BC₃²²⁺ as an irregular planar cluster: a lower bound from the local energy, built term by term

An electron moves around these fixed nuclei, with positions (x, y, z) in bohr:
  1: charge 5 at (0, 0.14, 0)
  2: charge 6 at (−0.16, 0.01, 0)
  3: charge 6 at (−0.02, −0.08, 0)
  4: charge 6 at (0.18, 0, 0)
E is the ground-state energy. In atomic units, without the constant repulsion between the nuclei, H = −∇²/2 + V, where V is the sum over the nuclei of −(charge)/(distance from the nucleus). Write Δ for ∇².
A variational calculation with many Gaussians gives E ≈ −103.9 (computed). The task is to prove a lower bound without a basis set.

Terms that are alike share a coefficient, and are written as sums:
  Σ is over all the nuclei
  Σ_A is over nucleus 1
  Σ_B is over nucleus 2
  Σ_C is over nucleus 3
  Σ_D is over nucleus 4
  Σ_K is over the pair (2, 3), 0.17 apart
  Σ_L is over the pair (1, 2), 0.21 apart
  Σ_M is over the pair (1, 3), 0.22 apart
  Σ_N is over the pair (3, 4), 0.22 apart
  Σ_O is over the pair (1, 4), 0.23 apart
  Σ_T is over the triple (1, 2, 3)
  Σ_U is over the triple (1, 3, 4)
Inside a sum, a, b and d are the electron's distances from the first, second and third nucleus. So |∇a| = 1 and Δa = 2/a, and c = ∇a·∇b is the cosine of the angle between the directions to the two nuclei. Also r² = x² + y² + z².

The local energy of φ = exp(−S) is
  W = Hφ/φ = V + ΔS/2 − |∇S|²/2.
For any state ψ, integration by parts gives ⟨ψ|H − W|ψ⟩ = ∫|∇ψ − ψ∇φ/φ|²/2 ≥ 0, so E ≥ inf W (Barta's inequality). Here S must be finite inside the region. It may have cusps, but no kink across a surface, which would add a delta function to W. W is concave in the coefficients of S, so optimizing them is a convex problem with one constraint for each configuration, and only a few constraints are active. Adding a multiple of f to S changes W at the rate Δf/2 − ∇S·∇f. It can raise the best bound by at most its coefficient times the sum of these rates, weighted by the active constraints' Lagrange multipliers. Limits are for ε → 0⁺. Where W diverges, the constraint is that its leading coefficient is not negative, and the rates are those of that coefficient. The rates use the printed coefficients. Multipliers and optimized values are only computed. The multipliers add up to 1, apart from those where W diverges, and negligible ones are left out. “Proved” means that W ≥ the bound was verified for all configurations by interval arithmetic on boxes, with 1/r as a coordinate far away, and with each pole bounded through its coefficient. Proved bounds are rounded down, and the gaps and their percentages come from the bounds and E as printed.

Start with S = α Σ_A(a) + β Σ_B(a) + γ Σ_C(a) + δ Σ_D(a), a product of orbitals on all the nuclei. W's poles at the nuclei must not be negative, so α ≥ 5, β ≥ 6, γ ≥ 6 and δ ≥ 6. But far away all the ∇a are parallel, so |∇S|² tends to at least 529, and the best bound is only −529/2. S needs each cusp only near its own nucleus.

Each new term comes from a scan of simple ones, with additive constants sized from the variational calculation. Every candidate in turn is added, with all the coefficients roughly optimized, and one is picked by how close its bound comes to the computed E, with a penalty for a long formula. The other candidates shown are sampled afterwards, favouring those that gain, but leaving out any that beat it or nearly tie. Pairs of the candidates shown are tried too, though some may be skipped. A pair is kept only if it looks clearly better than those tried that include the term picked and have no tiny coefficient. The search also tries dropping a term that it added earlier, or changing any additive constant in it. These tries are reported only when they are adopted.

Round 1. About 420 candidates are tried for a term ηf, including these:
  f = Σ_L(ln(0.05 + (a − b)²)), Δf = Σ_L(4(a − b)/(a(0.05 + (a − b)²)) − 4(a − b)/(b(0.05 + (a − b)²)) + 4(1 − c)/(0.05 + (a − b)²) + 8(a − b)²(c − 1)/(0.05 + (a − b)²)²).
  f = Σ_D(1/(0.005 + a²)), Δf = Σ_D(8a²/(0.005 + a²)³ − 6/(0.005 + a²)²).
  f = Σ_T(ln(a + b + d)).
  f = Σ_L(1/(a² + b²)), Δf = Σ_L(−12/(a² + b²)² + 8a²/(a² + b²)³ + 8b²/(a² + b²)³ + 16abc/(a² + b²)³).
  f = ln(Σ(exp(−6a))), for which, with m for the sum, ∇m = Σ((−6 exp(−6a))∇a), Δm = Σ((36 − 12/a) exp(−6a)) and Δf = Δm/m − |∇m|²/m².
  f = ln(Σ(1/(0.3 + a))), for which, with m for the sum, ∇m = Σ((−1/(0.3 + a)²)∇a), Δm = Σ(2/(0.3 + a)³ − 2/(a(0.3 + a)²)) and Δf = Δm/m − |∇m|²/m².
With all the coefficients optimized again:
  f | best η | bound
  Σ_L(ln(0.05 + (a − b)²)) | −0.57 | −178.1
  Σ_D(1/(0.005 + a²)) | no gain (meaning under about 1% of what is left to gain)
  Σ_T(ln(a + b + d)) | 0.29 | −234.7
  Σ_L(1/(a² + b²)) | no gain
  ln(Σ(exp(−6a))) | −1.6 | −107.5
  ln(Σ(1/(0.3 + a))) | −6.8 | −117.4
Keep ln(Σ(exp(−6a))), so that S = α Σ_A(a) + β Σ_B(a) + γ Σ_C(a) + δ Σ_D(a) + η ln(Σ(exp(−6a))).
With η = −1.57, δ = 0.5, γ = 1.36, β = 1.05 and α = 0.06, E ≥ −107.7 is proved, which leaves a gap of 3.8 to the computed E.
At the optimum, the active constraints are:
  (1) (−0.008, −0.017, 0.098), 0.12 from nucleus 3: multiplier 0.62
  (2) (−0.202, 0.053, 0), 0.060 from nucleus 2: multiplier 0.16
  (3) (−0.006, −0.136, 0), 0.058 from nucleus 3: multiplier 0.12
  (4) (0.02, 0.19, 0), 0.054 from nucleus 1: multiplier 0.07
  (5) (0.22, 0.02, 0), 0.045 from nucleus 4: multiplier 0.03

Round 2. About 310 candidates are tried for a term ζf, including these:
  f = Σ_U(abd/(a + b + d)²).
  f = Σ_N(1/(0.02 + ab)), Δf = Σ_N(−2a/(b(0.02 + ab)²) − 2b/(a(0.02 + ab)²) − 2c/(0.02 + ab)² + 2a²/(0.02 + ab)³ + 2b²/(0.02 + ab)³ + 4abc/(0.02 + ab)³).
  f = (x³ − 3xy²)/(0.05 + r²)³, Δf = −54x³/(0.05 + r²)⁴ + 162xy²/(0.05 + r²)⁴ + 48r²x³/(0.05 + r²)⁵ − 144r²xy²/(0.05 + r²)⁵.
  f = ln(Σ_A(exp(−12a)) + Σ_B(exp(−12a)) + 0.1 Σ_C(exp(−12a)) + Σ_D(exp(−12a))).
  f = Σ_O(a/(a + b)), Δf = Σ_O(2/(a(a + b)) − 2(2 + c)/(a + b)² − 2a/(b(a + b)²) + 4a(1 + c)/(a + b)³).
  f = √(0.05 + r²), Δf = 3/√(0.05 + r²) − r²/((0.05 + r²)√(0.05 + r²)).
  f = Σ_N(a/(0.5 + b)), Δf = Σ_N(2/(a(0.5 + b)) − 2a/(b(0.5 + b)²) − 2c/(0.5 + b)² + 2a/(0.5 + b)³).
With all the coefficients optimized again:
  f | rates at (1), (2), (3), (4), (5) | weighted sum | best ζ | bound
  Σ_U(abd/(a + b + d)²) | −0.35, −0.70, 0.56, 0.73, 1.4 | −0.17 | −1.7 | −107.4
  Σ_N(1/(0.02 + ab)) | 350, 590, 71, 570, −540 | 340 | 0.00063 | −107.4
  (x³ − 3xy²)/(0.05 + r²)³ | −6.3, 1100, −32, 1000, −1600 | 190 | no gain
  ln(Σ_A(exp(−12a)) + Σ_B(exp(−12a)) + 0.1 Σ_C(exp(−12a)) + Σ_D(exp(−12a))) | 29, −43, 40, −61, −110 | 8.3 | 0.11 | −106.7
  Σ_O(a/(a + b)) | −1.2, 0.99, −5.1, 12, −21 | −0.99 | no gain
  √(0.05 + r²) | 2.7, −3.3, −0.16, −2.8, −4.1 | 0.81 | 3.6 | −106.0
  Σ_N(a/(0.5 + b)) | 2.06, −6.17, 8.76, −9.22, −25.6 | −0.072 | no gain
Keep √(0.05 + r²), so that S = α Σ_A(a) + β Σ_B(a) + γ Σ_C(a) + δ Σ_D(a) + η ln(Σ(exp(−6a))) + ζ√(0.05 + r²).
With ζ = 3.6, η = −1.97, δ = −1, γ = 0.05, β = −0.41 and α = −0.5, E ≥ −106.1 is proved, which leaves a gap of 2.2.
At the optimum, the active constraints are:
  (1) (−0.204, 0.084, 0), 0.086 from nucleus 2: multiplier 0.46
  (2) (0.03, −0.04, 0.03), 0.071 from nucleus 3: multiplier 0.4
  (3) (0.18, 0.14, 0), 0.14 from nucleus 4: multiplier 0.09
  (4) (−0.02, −0.03, 0.2), 0.21 from nucleus 3: multiplier 0.05

Round 3. About 300 candidates are tried for a term κf, including these:
  f = ln(0.2 Σ_A(exp(−6a)) + Σ_B(exp(−6a)) + Σ_C(exp(−6a)) + Σ_D(exp(−6a))).
  f = Σ_O(1/(0.05 + ab)), Δf = Σ_O(−2a/(b(0.05 + ab)²) − 2b/(a(0.05 + ab)²) − 2c/(0.05 + ab)² + 2a²/(0.05 + ab)³ + 2b²/(0.05 + ab)³ + 4abc/(0.05 + ab)³).
  f = Σ_L(ab/(0.05 + a + b)), Δf = Σ_L(2a/(b(0.05 + a + b)) + 2b/(a(0.05 + a + b)) + 2c/(0.05 + a + b) − 2a(2 + c)/(0.05 + a + b)² − 2b(2 + c)/(0.05 + a + b)² + 4ab(1 + c)/(0.05 + a + b)³).
  f = Σ_K(ab/(a + b)), Δf = Σ_K(2a/(b(a + b)) + 2b/(a(a + b)) + 2c/(a + b) − 2a(2 + c)/(a + b)² − 2b(2 + c)/(a + b)² + 4ab(1 + c)/(a + b)³).
  f = Σ_L(1/(a² + b²)).
  f = Σ_T(abd/(a + b + d)³).
With all the coefficients optimized again:
  f | rates at (1), (2), (3), (4) | weighted sum | best κ | bound
  ln(0.2 Σ_A(exp(−6a)) + Σ_B(exp(−6a)) + Σ_C(exp(−6a)) + Σ_D(exp(−6a))) | 12, −31, 21, 35 | −3.2 | −0.26 | −105.35
  Σ_O(1/(0.05 + ab)) | 240, −250, 170, 250 | 38 | 0.0022 | −105.92
  Σ_L(ab/(0.05 + a + b)) | −0.83, 0.41, −1.8, −2.8 | −0.52 | −0.59 | −105.78
  Σ_K(ab/(a + b)) | −0.46, 4.2, −3.6, −2.9 | 1.0 | 0.15 | −105.82
  Σ_L(1/(a² + b²)) | 1300, 400, 390, 580 | 820 | 0.00014 | −105.86
  Σ_T(abd/(a + b + d)³) | −0.63, 0.093, −0.13, −0.27 | −0.28 | −0.27 | −105.92
Keep ln(0.2 Σ_A(exp(−6a)) + Σ_B(exp(−6a)) + Σ_C(exp(−6a)) + Σ_D(exp(−6a))), so that S = α Σ_A(a) + β Σ_B(a) + γ Σ_C(a) + δ Σ_D(a) + η ln(Σ(exp(−6a))) + ζ√(0.05 + r²) + κ ln(0.2 Σ_A(exp(−6a)) + Σ_B(exp(−6a)) + Σ_C(exp(−6a)) + Σ_D(exp(−6a))).
With κ = −0.26, ζ = 3.6, η = −1.66, δ = −0.96, γ = 0.03, β = −0.47 and α = −0.32, E ≥ −105.38 is proved, which leaves a gap of 1.5.
At the optimum, the active constraints are:
  (1) (0.07, 0.24, 0), 0.12 from nucleus 1: multiplier 0.36
  (2) (0.029, −0.063, 0.045), 0.069 from nucleus 3: multiplier 0.3
  (3) (−0.07, 0, 0.04), 0.099 from nucleus 2: multiplier 0.2
  (4) (−0.19, 0.06, 0), 0.058 from nucleus 2: multiplier 0.14

Round 4. About 290 candidates are tried for a term νf, including these:
  f = Σ_N(a/(0.5 + b)).
  f = Σ_A(√(0.02 + a²)), Δf = Σ_A(3/√(0.02 + a²) − a²/((0.02 + a²)√(0.02 + a²))).
  f = Σ_N(a/(0.2 + b)), Δf = Σ_N(2/(a(0.2 + b)) − 2a/(b(0.2 + b)²) − 2c/(0.2 + b)² + 2a/(0.2 + b)³).
  f = Σ_A(1/(0.005 + a²)), Δf = Σ_A(8a²/(0.005 + a²)³ − 6/(0.005 + a²)²).
With all the coefficients optimized again:
  f | rates at (1), (2), (3), (4) | weighted sum | best ν | bound
  Σ_N(a/(0.5 + b)) | −9.4, 14, 8.0, −5.9 | 1.6 | 0.086 | −105.28
  Σ_A(√(0.02 + a²)) | −0.54, 1.3, 5.1, 0.069 | 1.2 | 0.50 | −104.91
  Σ_N(a/(0.2 + b)) | −12, 26, 13, −7.6 | 5.0 | 0.024 | −105.27
  Σ_A(1/(0.005 + a²)) | 7000, 940, 630, 1300 | 3100 | 0.00015 | −105.00
Keep Σ_A(√(0.02 + a²)), so that S = α Σ_A(a) + β Σ_B(a) + γ Σ_C(a) + δ Σ_D(a) + η ln(Σ(exp(−6a))) + ζ√(0.05 + r²) + κ ln(0.2 Σ_A(exp(−6a)) + Σ_B(exp(−6a)) + Σ_C(exp(−6a)) + Σ_D(exp(−6a))) + ν Σ_A(√(0.02 + a²)).
With ν = 0.5, κ = −0.27, ζ = 3.9, η = −1.663, δ = −1.04, γ = −0.03, β = −0.51 and α = −0.83, E ≥ −104.96 is proved, which leaves a gap of 1.1.
At the optimum, the active constraints with the largest multipliers, apart from those where W diverges, are:
  (1) (0.03, −0.14, 0), 0.078 from nucleus 3: multiplier 0.332
  (2) (−0.07, 0.02, 0), 0.091 from nucleus 2: multiplier 0.25
  (3) (0.09, 0.27, 0), 0.16 from nucleus 1: multiplier 0.2
  (4) (−0.2, 0.07, 0), 0.072 from nucleus 2: multiplier 0.12

Round 5. About 280 candidates are tried for a term τf, including these:
  f = Σ_B(ln(0.02 + a²)), Δf = Σ_B(6/(0.02 + a²) − 4a²/(0.02 + a²)²).
  f = ln(Σ_A(exp(−12a)) + Σ_B(exp(−12a)) + 2 Σ_C(exp(−12a)) + Σ_D(exp(−12a))).
  f = Σ_B(a²/(0.5 + a)), Δf = Σ_B(6/(0.5 + a) − 6a/(0.5 + a)² + 2a²/(0.5 + a)³).
  f = ln(Σ_A(exp(−12a)) + Σ_B(exp(−12a)) + 0.2 Σ_C(exp(−12a)) + Σ_D(exp(−12a))).
  f = Σ_T(ln(a² + b² + d²)).
  f = Σ_M(ab/(0.05 + a + b)), Δf = Σ_M(2a/(b(0.05 + a + b)) + 2b/(a(0.05 + a + b)) + 2c/(0.05 + a + b) − 2a(2 + c)/(0.05 + a + b)² − 2b(2 + c)/(0.05 + a + b)² + 4ab(1 + c)/(0.05 + a + b)³).
With all the coefficients optimized again:
  f | best τ | bound
  Σ_B(ln(0.02 + a²)) | 0.014 | −104.86
  ln(Σ_A(exp(−12a)) + Σ_B(exp(−12a)) + 2 Σ_C(exp(−12a)) + Σ_D(exp(−12a))) | −0.049 | −104.87
  Σ_B(a²/(0.5 + a)) | −0.15 | −104.89
  ln(Σ_A(exp(−12a)) + Σ_B(exp(−12a)) + 0.2 Σ_C(exp(−12a)) + Σ_D(exp(−12a))) | 0.046 | −104.72
  Σ_T(ln(a² + b² + d²)) | 0.0060 | −104.84
  Σ_M(ab/(0.05 + a + b)) | no gain
Keep ln(Σ_A(exp(−12a)) + Σ_B(exp(−12a)) + 0.2 Σ_C(exp(−12a)) + Σ_D(exp(−12a))), so that S = α Σ_A(a) + β Σ_B(a) + γ Σ_C(a) + δ Σ_D(a) + η ln(Σ(exp(−6a))) + ζ√(0.05 + r²) + κ ln(0.2 Σ_A(exp(−6a)) + Σ_B(exp(−6a)) + Σ_C(exp(−6a)) + Σ_D(exp(−6a))) + ν Σ_A(√(0.02 + a²)) + τ ln(Σ_A(exp(−12a)) + Σ_B(exp(−12a)) + 0.2 Σ_C(exp(−12a)) + Σ_D(exp(−12a))).
With τ = 0.046, ν = 0.47, κ = −0.26, ζ = 3.8, η = −1.815, δ = −1.04, γ = −0.254, β = −0.472 and α = −0.84, E ≥ −104.76 is proved, which leaves a gap of 0.86.

So far, S = −0.84 Σ_A(a) − 0.472 Σ_B(a) − 0.254 Σ_C(a) − 1.04 Σ_D(a) − 1.815 ln(Σ(exp(−6a))) + 3.8√(0.05 + r²) − 0.26 ln(0.2 Σ_A(exp(−6a)) + Σ_B(exp(−6a)) + Σ_C(exp(−6a)) + Σ_D(exp(−6a))) + 0.47 Σ_A(√(0.02 + a²)) + 0.046 ln(Σ_A(exp(−12a)) + Σ_B(exp(−12a)) + 0.2 Σ_C(exp(−12a)) + Σ_D(exp(−12a)))
gives E ≥ −104.76. The gap is 0.83% of the binding energy, −E.

The search went further. Those steps are left out, as each gained little or was not proved, but they did lead to a better bound. The best one proved is E ≥ −104.65, which leaves a gap of 0.75, and comes from
  S = −Σ_A(a) − 0.61 Σ_B(a) − 0.35 Σ_C(a) − 1.14 Σ_D(a) − 2.043 ln(Σ(exp(−6a))) + 3.8√(0.05 + r²) − 0.21 ln(0.2 Σ_A(exp(−6a)) + Σ_B(exp(−6a)) + Σ_C(exp(−6a)) + Σ_D(exp(−6a))) + 0.47 Σ_A(√(0.02 + a²)) + 0.055 ln(Σ_A(exp(−12a)) + Σ_B(exp(−12a)) + 0.2 Σ_C(exp(−12a)) + Σ_D(exp(−12a))) + 0.04 ln(Σ_A(exp(−12a)) + 0.5 Σ_B(exp(−12a)) + Σ_C(exp(−12a)) + Σ_D(exp(−12a))).